Hydrogen in a hard sphere with a field gradient

In atomic units and without spin, H = ½p² − 1/r − 0.09(2z² − x² − y²) in the continuum ball r < 4, with ψ = 0 at its wall. Enclose E, the lowest level with L_z = 1 and even parity in z. Levels are counted within that sector.

Bounds are rounded outwards (lower ones and floors down, upper ones up). Gaps come from the printed numbers.

Split off U = −0.09(2z² − x² − y²), which is at least −2.88 in the ball. The rest separates, and local energies bound its first levels:
level | orbital | at least | with U = −2.88
1 | 2p | 0.1435 | −2.7365
2 | 4f | 1.1430 | −1.7370
3 | 3p | 1.2615 | −1.6185
4 | 6h | 2.3869 | −0.4931
5 | 5f | 2.9223 | 0.0423
6 | 4p | 3.0339 | 0.1539
7 | 8k | 3.9163 | 1.0363
8 | 7h | 4.8380 | 1.9580

Try f = r(4 − r)Y(1, 1), where Y(ℓ, m) are normalized spherical harmonics with Condon–Shortley signs.
  (2z² − x² − y²)Y(1, 1) = r²[−(2/5)Y(1, 1) + (6√14/35)Y(3, 1)], and ⟨r²⟩ = 20/3.
With ⟨½p²⟩ = 21/32 and ⟨1/r⟩ = 7/16, E ≤ 0.65625 − 0.4375 + 0.24 ≤ 0.4588, and the variance is 0.4396. Temple's bound E ≥ ⟨H⟩ − variance/(ρ − ⟨H⟩) needs a floor ρ under level 2 but above ⟨H⟩, and −1.7370 is too low.

To raise it, replace U by sU − 2.88(1 − s), so that every level rises with s. A floor ρ for one level then stays valid at larger s. There, each negative root of (H − ρ)v = μ(H − ρ)²v in a basis gives a floor ρ + 1/μ for one of the levels below (Lehmann). With 56 polynomials, and each s chosen beforehand from their Ritz values:
s | floor used | new floors, from level 1 | seconds, given the matrices
0.35 | 1.9580 for level 8 | −1.6807, −0.8712, −0.5122, 0.3693, 0.9397, 1.2685, 1.8914 | 0.003
0.5 | 1.8914 for level 7 | −1.2415, −0.5121, −0.0365, 0.7306, 1.3206, 1.7521 | 0.004
0.65 | 1.7521 for level 6 | −0.8135, −0.1546, 0.4361, 1.0893, 1.7010 | 0.004
0.85 | 1.7010 for level 5 | −0.2669, 0.3265, 1.0581, 1.5673 | 0.004
1 | 1.5673 for level 4 | 0.1196, 0.6963, 1.5144 | 0.004
With ρ = 0.6963 as the floor for level 2, the single function f gives about 0.45875 − 0.4396/0.2376, so E ≥ −1.4. Three orthogonal functions, each normalized, do better:
function | row of H | row of H² | coefficient
r(4 − r)Y(1, 1) | 0.459, 0.426, −0.425 | 0.6501, 1.4984, −0.8043 | 10
r(4 − r)(r − 5/2)Y(1, 1) | 0.426, 1.709, −0.330 | 1.4984, 5.7764, −1.4571 | −2
r³(4 − r)Y(3, 1) | −0.425, −0.330, 1.043 | −0.8043, −1.4571, 3.1778 | 1
That mixture has ⟨H⟩ ≈ 29.559/105 ≈ 0.282, ⟨H²⟩ ≈ 21.0998/105 ≈ 0.2010 and variance 0.121, so −0.02 ≤ E ≤ 0.29.

Lehmann's lower bound is Temple's for the best mixture. Here it and Ritz's upper bound use polynomials in r, x, y and z that vanish at the wall, and Δ ≈ 0.577 is the distance to level 2.
degree | functions | Lehmann from 0.6963 | Ritz | gap/Δ | seconds, given the matrices
2 | 1 | −1.4 | 0.5 | 3.3 | 0.004
3 | 2 | −0.05 | 0.33 | 0.66 | 0.004
4 | 4 | 0.08 | 0.20 | 0.21 | 0.004
5 | 6 | 0.114 | 0.161 | 0.081 | 0.004
6 | 9 | 0.118 | 0.133 | 0.026 | 0.004
8 | 16 | 0.11959 | 0.12060 | 0.0018 | 0.005
10 | 25 | 0.119612 | 0.119655 | 7.5e-5 | 0.006
12 | 36 | 0.1196178 | 0.1196234 | 9.7e-6 | 0.005
15 | 56 | 0.119622805 | 0.119622826 | 3.6e-8 | 0.006
The first floor, −1.7370, is below E itself.

The best function has ⟨2z² − x² − y²⟩ ≈ 4.23 (f has −2.67), and its largest weights are 0.69238 on Y(1, 1), 0.27964 on Y(3, 1), 0.02696 on Y(5, 1), 0.00100 on Y(7, 1) and 1.8e-5 on Y(9, 1) (uncertified).

Scaling the applied field:
factor | steps in s | level 2's floor before | after | lower | upper
0.1 | 1 | 0.8550 | 1.1097 | 0.160900 | 0.160902
0.3 | 1 | 0.2790 | 1.0242 | 0.186956 | 0.186958
0.7 | 4 | −0.8730 | 0.8289 | 0.190056 | 0.190057
1 | 5 | −1.7370 | 0.6963 | 0.119622 | 0.119623
1.3 | 7 | −2.6010 | 0.6057 | −0.042621 | −0.042619